Three Coulomb attractions of strengths 3, 1 and 4 between masses 1, 3 and ∞

In the 3D continuum (ħ = 1), three particles with masses 1, 3 and ∞ have
H = p₁²/2 + p₂²/6 − 3/r₁₂ − 1/r₁₃ − 4/r₂₃.
E is the bottom of the spectrum, with particle 3 fixed.

Final and intermediate bounds are rounded outwards (lower ones down, upper ones up), with their coefficients rounded in the safe direction and the minima after the result to the nearest. Gaps come from the printed bounds.

1. Pairs. If the momentum k is conjugate to a separation r, then ak² − g/r is a hydrogen atom, so at least −g²/(4a). A sum of such terms is at least the sum of their minima. If each particle splits its kinetic energy equally among its pairs, they get a = 1/3, 1/4, 1/12, and E ≥ −(9/(1/3) + 1/(1/4) + 16/(1/12))/4 = −55.75.

2. Better shares. Each of these momenta is conjugate to its pair's separation, and is squared using p₃ as a name for −p₁ − p₂:
k₁₂ = 0.93p₁ − 0.07p₂, k₁₂² = 0.93p₁² + 0.07p₂² − 0.0651p₃²
k₁₃ = p₁, k₁₃² = p₁²
k₂₃ = 5p₂/6 − p₃/6, k₂₃² = −5p₁²/36 + 5p₂²/6 + p₃²/6
The kinetic energy is at least 0.42k₁₂² + 0.132k₁₃² + 0.164k₂₃², term by term:
p₁²: 0.93·0.42 + 0.132 − (5/36)·0.164 ≤ 1/2
p₂²: 0.07·0.42 + (5/6)·0.164 ≤ 1/6
p₃²: −0.0651·0.42 + (1/6)·0.164 ≤ 0
So E ≥ −(9/0.42 + 1/0.132 + 16/0.164)/4 ≥ −31.65.

3. Local energy. The positive ψ = exp(−9r₁₂/4 − r₁₃ − 12r₂₃) cancels every 1/r, and by Barta's inequality E is at least the least value of
Hψ/ψ = −27/8 − 1/2 − 24 − (9/4)·cos θ₁ − 9·cos θ₂,
where θᵢ is the triangle's angle at i. The cosine terms are largest on a line with particle 3 in the middle, where they give 9 + 9/4 = 45/4. So E ≥ −39.13.

4. A trial state. Any state's mean energy bounds E from above. Put r₁₂ = x + y, r₁₃ = x + z, r₂₃ = y + z, with volume r₁₂r₁₃r₂₃ dx dy dz. For the weight exp(−αx − βy − γz), let Π = αβγ. In units of 1/Π³, the overlap (the integral of 1) is 2(α + β + γ)(αβ + αγ + βγ) − 4Π, and the integral of 1/r₁₂ is 2α²β² + (α + β + γ)Π. By parts, ψ = e^(−F) has ⟨p²⟩ = ⟨∇²F⟩/2. Take ψ = exp(−r₁₂/2 − r₁₃ − 5r₂₃).
ψ² has (α, β, γ) = (3, 11, 12), Π = 396 and overlap 2·26·201 − 4·396 = 8868. 1/r₁₂ gives 2·33² + 10296 = 12474, 1/r₁₃ gives 2·36² + 10296 = 12888 and 1/r₂₃ gives 2·132² + 10296 = 45144.
Then p₁² gives (1/2)·12474 + 12888 = 19125 and p₂² gives (1/2)·12474 + 5·45144 = 231957. The kinetic energy is (1/2)·19125 + (1/6)·231957 = 48222 and the net attraction is 3·12474 + 12888 + 4·45144 = 230886.
Multiplying the exponents by λ gives ⟨H⟩ ≤ 5.4378λ² − 26.035λ. At λ ≈ 2.394, E ≤ −26.035²/(4·5.4378) ≤ −31.16.

Result: −31.65 ≤ E ≤ −31.16. Relative to the trial state's total binding, 31.16, the gaps are 78.9% (equal shares), 1.6% (tuned shares) and 25.6% (local energy). A large basis gives −31.27 (uncertified), 0.38 above the lower bound and 0.11 below the upper.

In the trial state at λ = 2.394, ⟨p₁²⟩ ≈ 12.360, ⟨p₂²⟩ ≈ 149.91 and ⟨p₃²⟩ ≈ 154.21. The pair terms of step 2 then average:
12: 0.42·11.949 − 3·3.3675 ≈ −5.08, against the minimum −5.36
13: 0.132·12.360 − 3.4792 ≈ −1.85, against the minimum −1.89
23: 0.164·148.91 − 4·12.187 ≈ −24.33, against the minimum −24.39

Second case. Three particles with masses 1, 3 and ∞ have
H = p₁²/2 + p₂²/6 − 3/r₁₂ − 2/r₁₃ − 6/r₂₃.

1. Pairs. If each particle splits its kinetic energy equally among its pairs, they get a = 1/3, 1/4, 1/12, and E ≥ −(9/(1/3) + 4/(1/4) + 36/(1/12))/4 = −118.75.

2. Better shares. Each of these momenta is conjugate to its pair's separation, and is squared using p₃ as a name for −p₁ − p₂:
k₁₂ = 0.94p₁ − 0.06p₂, k₁₂² = 0.94p₁² + 0.06p₂² − 0.0564p₃²
k₁₃ = p₁, k₁₃² = p₁²
k₂₃ = 0.89p₂ − 0.11p₃, k₂₃² = −0.0979p₁² + 0.89p₂² + 0.11p₃²
The kinetic energy is at least 0.322k₁₂² + 0.213k₁₃² + 0.165k₂₃², term by term:
p₁²: 0.94·0.322 + 0.213 − 0.0979·0.165 ≤ 1/2
p₂²: 0.06·0.322 + 0.89·0.165 ≤ 1/6
p₃²: −0.0564·0.322 + 0.11·0.165 ≤ 0
So E ≥ −(9/0.322 + 4/0.213 + 36/0.165)/4 ≥ −66.23.

3. Local energy. The positive ψ = exp(−9r₁₂/4 − 2r₁₃ − 18r₂₃) cancels every 1/r, and by Barta's inequality E is at least the least value of
Hψ/ψ = −27/8 − 2 − 54 − (9/2)·cos θ₁ − (27/2)·cos θ₂,
where θᵢ is the triangle's angle at i. The cosine terms are largest on a line with particle 3 in the middle, where they give 27/2 + 9/2 = 18. So E ≥ −77.38.

4. A trial state. Take ψ = exp(−r₁₂/2 − 3r₁₃/2 − 15r₂₃/2).
ψ² has (α, β, γ) = (4, 16, 18), Π = 1152 and overlap 2·38·424 − 4·1152 = 27616. 1/r₁₂ gives 2·64² + 43776 = 51968, 1/r₁₃ gives 2·72² + 43776 = 54144 and 1/r₂₃ gives 2·288² + 43776 = 209664.
Then p₁² gives (1/2)·51968 + (3/2)·54144 = 107200 and p₂² gives (1/2)·51968 + (15/2)·209664 = 1598464. The kinetic energy is (1/2)·107200 + (1/6)·1598464 = 960032/3 and the net attraction is 3·51968 + 2·54144 + 6·209664 = 1522176.
Multiplying the exponents by λ gives ⟨H⟩ ≤ 11.588λ² − 55.119λ. At λ ≈ 2.378, E ≤ −55.119²/(4·11.588) ≤ −65.54.

Result: −66.23 ≤ E ≤ −65.54. Relative to the trial state's total binding, 65.54, the gaps are 81.2% (equal shares), 1.1% (tuned shares) and 18.1% (local energy). A large basis gives −65.66 (uncertified).

Since ⟨k²⟩ ≥ ⟨1/r⟩², step 2 also shows that the true ground state has Σ a(⟨1/r⟩ − g/(2a))² ≤ 66.23 − 65.54 = 0.69. Hence
⟨1/r₁₂⟩ lies within √(0.69/0.322) of 3/(2·0.322), so between 3.19 and 6.13; the trial state has 4.47.
⟨1/r₁₃⟩ lies within √(0.69/0.213) of 2/(2·0.213), so between 2.89 and 6.50; the trial state has 4.66.
⟨1/r₂₃⟩ lies within √(0.69/0.165) of 6/(2·0.165), so between 16.1 and 20.3; the trial state has 18.1.

Third case. Three particles with masses 1, 3 and ∞ have
H = p₁²/2 + p₂²/6 − 4/r₁₂ − 2/r₁₃ − 1/r₂₃.

1. Pairs. If each particle splits its kinetic energy equally among its pairs, they get a = 1/3, 1/4, 1/12, and E ≥ −(16/(1/3) + 4/(1/4) + 1/(1/12))/4 = −19.

2. Better shares. Each of these momenta is conjugate to its pair's separation, and is squared using p₃ as a name for −p₁ − p₂:
k₁₂ = 0.68p₁ − 0.32p₂, k₁₂² = 0.68p₁² + 0.32p₂² − 0.2176p₃²
k₁₃ = 3p₁/4 − p₃/4, k₁₃² = 3p₁²/4 − 3p₂²/16 + p₃²/4
k₂₃ = p₂/2 − p₃/2, k₂₃² = −p₁²/4 + p₂²/2 + p₃²/2
The kinetic energy is at least 0.506k₁₂² + 0.241k₁₃² + 0.0997k₂₃², term by term:
p₁²: 0.68·0.506 + (3/4)·0.241 − (1/4)·0.0997 ≤ 1/2
p₂²: 0.32·0.506 − (3/16)·0.241 + (1/2)·0.0997 ≤ 1/6
p₃²: −0.2176·0.506 + (1/4)·0.241 + (1/2)·0.0997 ≤ 0
So E ≥ −(16/0.506 + 4/0.241 + 1/0.0997)/4 ≥ −14.57.

3. Local energy. The positive ψ = exp(−3r₁₂ − 2r₁₃ − 3r₂₃) cancels every 1/r, and by Barta's inequality E is at least the least value of
Hψ/ψ = −6 − 2 − 3/2 − 6·cos θ₁ − 3·cos θ₂,
where θᵢ is the triangle's angle at i. The cosine terms are largest on a line with particle 3 in the middle, where they give 6 + 3 = 9. So E ≥ −18.5.

4. A trial state. Take ψ = exp(−3r₁₂/2 − 3r₁₃/2 − 5r₂₃/2).
ψ² has (α, β, γ) = (6, 8, 8), Π = 384 and overlap 2·22·160 − 4·384 = 5504. 1/r₁₂ gives 2·48² + 8448 = 13056, 1/r₁₃ gives 2·48² + 8448 = 13056 and 1/r₂₃ gives 2·64² + 8448 = 16640.
Then p₁² gives (3/2)·13056 + (3/2)·13056 = 39168 and p₂² gives (3/2)·13056 + (5/2)·16640 = 61184. The kinetic energy is (1/2)·39168 + (1/6)·61184 = 89344/3 and the net attraction is 4·13056 + 2·13056 + 16640 = 94976.
Multiplying the exponents by λ gives ⟨H⟩ ≤ 5.4109λ² − 17.255λ. At λ ≈ 1.594, E ≤ −17.255²/(4·5.4109) ≤ −13.75.

Result: −14.57 ≤ E ≤ −13.75. Relative to the trial state's total binding, 13.75, the gaps are 38.2% (equal shares), 6.0% (tuned shares) and 34.5% (local energy). A large basis gives −13.89 (uncertified).

In the trial state at λ = 1.594, ⟨p₁²⟩ ≈ 18.081, ⟨p₂²⟩ ≈ 28.245 and ⟨p₃²⟩ ≈ 28.245. The pair terms of step 2 then average:
12: 0.506·15.187 − 4·3.7811 ≈ −7.44, against the minimum −7.91
13: 0.241·15.326 − 2·3.7811 ≈ −3.87, against the minimum −4.15
23: 0.0997·23.725 − 4.8191 ≈ −2.45, against the minimum −2.51